Boundary terms in a cluster bound for the attractive Hubbard model on the Tasaki square lattice at n = 5/6

Spin-½ electrons move on an infinite two-dimensional lattice with sites A, B and C in each cell. Each cell's bonds, with the far end's cell offset in brackets, are of two types:
  α (base): A–A(1,0), A–A(0,1), with t = 1
  β (teeth): A–B, A–C, B–A(1,0), C–A(0,1), with t = 1.5
Coordination numbers are 8 for A, and 2 for B and C.

  H = −Σ_bonds t T_ij + Σ_sites U d_i,

with T_ij = Σ_σ (c†_iσ c_jσ + h.c.), n_i = n_i↑ + n_i↓ and d_i = n_i↑ n_i↓. Here U = −1. There are n = 5/6 electrons per site, or 5/2 per cell, and e is the ground-state energy per site.

Take the cluster A00 B00 C00 A01, with sites numbered 1 to 4 in that order. Sites are named by position, so B10 is site B of cell (1,0). Which equalities between the means of equivalent operators raise its lower bound on e most, starting from equal weights?

Bounds are rounded outwards (lower ones down, upper ones up). Gaps and percentages come from the printed numbers.

Averaging a ground state over the lattice's symmetries keeps its energy and gives equivalent terms equal means. The equivalent sites are B ~ C. So if a cluster operator h has the same total coefficient, for each type of term, as one cell of H − μ Σ n_i, then 3e − 2.5μ = ⟨h⟩, which is at least the lowest level λ of h over all sectors of particle number and Sᶻ. Each bound has its own best μ, and a cluster's means refer to a mixture of the lowest states of h with the right density. The cluster has the bonds α 14, β 12 13 34. Equal weights give
  h = −2(T_12 + T_13 + T_14 + T_34) − 0.5(d_1 + d_4) − (d_2 + d_3) − μ[0.5(n_1 + n_4) + (n_2 + n_3)],
and e ≥ −3.3819 at μ ≈ −1.09. The largest sector has 36 states. Some of the means that should agree are (uncertified)
  d_1 0.191, d_4 0.167;
  d_2 0.376, d_3 0.123;
  T_12 1.208, T_13 1.025, T_34 1.427;
  n_1 0.853, n_4 0.777;
  n_2 1.026, n_3 0.658.

Upper bounds come from trial states. Uncorrelated sites, filled at random so as to minimize just the on-site terms, have energy −5/12. A BCS state (on-site pair amplitudes up to 0.25) gives e ≤ −2.2659. Separate strips holding 5/6 of the bonds, in matrix-product states of bond dimension 50, give e ≤ −2.0972. A gap is the distance from a lower bound to −2.2659, relative to the energy −5/12 + 2.2659 ≈ 1.8492 gained over the uncorrelated sites.

If operators F and G are equivalent in the lattice, a multiple of F − G may be added to h, and the best one forces ⟨F⟩ = ⟨G⟩. We write P_ij = c†_i↑ c†_i↓ c_j↓ c_j↑ + h.c., X_ij = Σ_σ (c†_iσ c_jσ + h.c.) n_i,−σ and Y_ij = Σ_σ (c†_iσ c_jσ + h.c.)(n_i,−σ − n_j,−σ)². For the five types of operator whose means disagree most, among simple ones on up to three orbitals, imposing just the most violated relation gives
  n_1 T_34 − n_4 T_13, with mean 0.550: e ≥ −3.3235;
  n_1 n_2 − n_3 n_4, with mean 0.445: e ≥ −3.2784;
  Y_34 − Y_13, with mean 0.431: e ≥ −3.3477;
  X_21 − X_31, with mean 0.402: e ≥ −3.3118;
  T_34 − T_13, with mean 0.402: e ≥ −3.3394.
Each step below makes such trials and keeps the best, reoptimizing all coefficients. An arrow is a translation, and ~ another symmetry.
step | F | G | their sites | ⟨F⟩, ⟨G⟩ before | both after | lower bound | its rise as a share of the starting gap
1 | n_1 n_2 | n_3 n_4 | A00 B00 ~ C00 A01 | 0.692, 0.247 | 0.427 | −3.2784 | 9.3%
2 | Y_34 | Y_13 | C00 A01 ~ A00 C00 | 1.252, 0.543 | 0.854 | −3.2101 | 6.1%
3 | d_2 | d_3 | B00 ~ C00 | 0.349, 0.186 | 0.258 | −3.1762 | 3.0%
4 | n_1 T_34 | n_4 T_13 | A00 C00 A01 ~ A01 A00 C00 | 0.720, 0.386 | 0.728 | −3.1665 | 0.9%
5 | n_3 d_4 | n_3 d_1 | C00 A01 ~ C00 A00 | 0.138, 0.056 | 0.060 | −3.1617 | 0.4%
6 | T_34 | T_12 | C00 A01 ~ A00 B00 | 1.278, 1.138 | 1.215 | −3.1554 | 0.6%
7 | X_21 | X_31 | B00 A00 ~ C00 A00 | 0.525, 0.449 | 0.479 | −3.1493 | 0.5%
8 | n_2 | n_3 | B00 ~ C00 | 0.859, 0.781 | 0.839 | −3.1453 | 0.4%
9 | n_1 | n_4 | A00 → A01 | 0.846, 0.798 | 0.845 | −3.1423 | 0.3%
10 | d_4 T_13 | d_1 T_34 | A01 A00 C00 ~ A00 C00 A01 | 0.181, 0.128 | 0.126 | −3.1395 | 0.3%
11 | X_31 | X_34 | C00 A00 ~ C00 A01 | 0.513, 0.429 | 0.500 | −3.1375 | 0.2%
12 | X_12 | X_13 | A00 B00 ~ A00 C00 | 0.529, 0.503 | 0.517 | −3.1363 | 0.1%
13 | n_1 n_3 | n_3 n_4 | A00 C00 ~ C00 A01 | 0.507, 0.488 | 0.496 | −3.1356 | 0.1%
14 | X_43 | X_13 | A01 C00 ~ A00 C00 | 0.536, 0.519 | 0.518 | −3.1353 | 0.03%
15 | P_34 | P_12 | C00 A01 ~ A00 B00 | 0.221, 0.200 | 0.200 | −3.1352 | 0.01%

At step 3 the largest mismatch, 0.186 between X_21 and X_34, would have gained 0.0102, against 0.0339 for the one kept. Steps 1, 2, 4, 5, 7, 10, 11, 12, 13, 14 and 15 bring in operators that h did not contain. Rounded to three decimals, the final certificate, at μ = −0.386, adds to h
  −0.163(n_1 n_2 − n_3 n_4) + 0.005(Y_34 − Y_13) − 0.073(d_2 − d_3) + 0.182(n_1 T_34 − n_4 T_13) + 0.182(n_3 d_4 − n_3 d_1) + 1.004(T_34 − T_12) + 0.644(X_21 − X_31) + 0.877(n_2 − n_3) + 0.57(n_1 − n_4) + 0.25(d_4 T_13 − d_1 T_34) + 0.2(X_31 − X_34) + 0.254(X_12 − X_13) + 0.284(n_1 n_3 − n_3 n_4) + 0.093(X_43 − X_13) + 0.02(P_34 − P_12).
With 0, 1, 2, … electrons the lowest levels are about 0.00, −4.03, −8.440, −8.441, −8.441, −8.441, −8.441, −4.28, −0.68. The proved minimum gives e ≥ [−8.4412 − 0.386 × 2.5]/3 = −3.1354. A separate certificate, not shown, has less rounded coefficients, and its own minimum over all particle numbers gives −3.1352.

Optimizing the weights of H's terms imposes 6 relations and gives −3.1532. Whole families, with S_i the spin at i, S_ij = ½ c†_i σ c_j + h.c. (σ being the Pauli matrices) and R_kij = c†_k↑ c†_k↓ (c_i↓ c_j↑ + c_j↓ c_i↑) + h.c., add to that:
family | more relations | lower bound | share of that gap closed
+ X_ij | 6 | −3.1354 | 2.0%
+ S_k·S_ij | 2 | −3.1466 | 0.7%
+ n_i d_j | 6 | −3.1483 | 0.6%
+ n_k S_i·S_j | 2 | −3.1500 | 0.4%
+ Y_ij | 2 | −3.1501 | 0.3%
+ R_kij | 2 | −3.1506 | 0.3%
+ d_k S_i·S_j | 2 | −3.1506 | 0.3%
+ d_i d_j | 2 | −3.1509 | 0.3%
+ P_ij | 2 | −3.1518 | 0.2%
+ n_i n_j | 2 | −3.1518 | 0.2%
+ S_i·S_j | 2 | −3.1520 | 0.1%
+ n_k T_ij | 2 | −3.1524 | 0.1%
+ d_k T_ij | 2 | −3.1525 | 0.1%
+ the families on up to two orbitals together | 22 | −3.1347 | 2.1%
+ the families on up to three orbitals together | 34 | −3.1344 | 2.1%
The first eight families' largest mismatches at the optimized weights are X_21 0.567 against X_31 0.462; S_2·S_13 0.008 against S_3·S_12 −0.048; n_1 d_3 0.118 against n_1 d_2 0.095; n_2 S_1·S_3 −0.081 against n_3 S_1·S_2 −0.121; Y_34 0.868 against Y_13 0.815; R_312 0.120 against R_213 −0.017; d_2 S_1·S_3 −0.028 against d_3 S_1·S_2 −0.043; d_1 d_3 0.024 against d_1 d_2 0.011.
The last row took 0.2 s from a warm start, and the 15 chosen relations reach 99.7% of its gain over their starting point.

The gap 0.8685 of the best bound splits among the terms of H by the difference of their uncertified means:
term | coefficient per site | mean in the bound | in the best trial state | part of the gap
d_i on A | −1/3 | 0.1904 | 0.2161 | −0.0086
d_i on B and C | −2/3 | 0.1967 | 0.2188 | −0.0147
T_ij on α bonds | −2/3 | 0.7522 | 0.3572 | 0.2633
T_ij on β bonds | −2 | 1.2192 | 0.9050 | 0.6284
These approximate parts add up to 0.8684.

Result: −3.1344 ≤ e ≤ −2.2659, a gap of 47%. The lower bound comes from adding the families on up to three orbitals together, by a separate certificate that is not shown.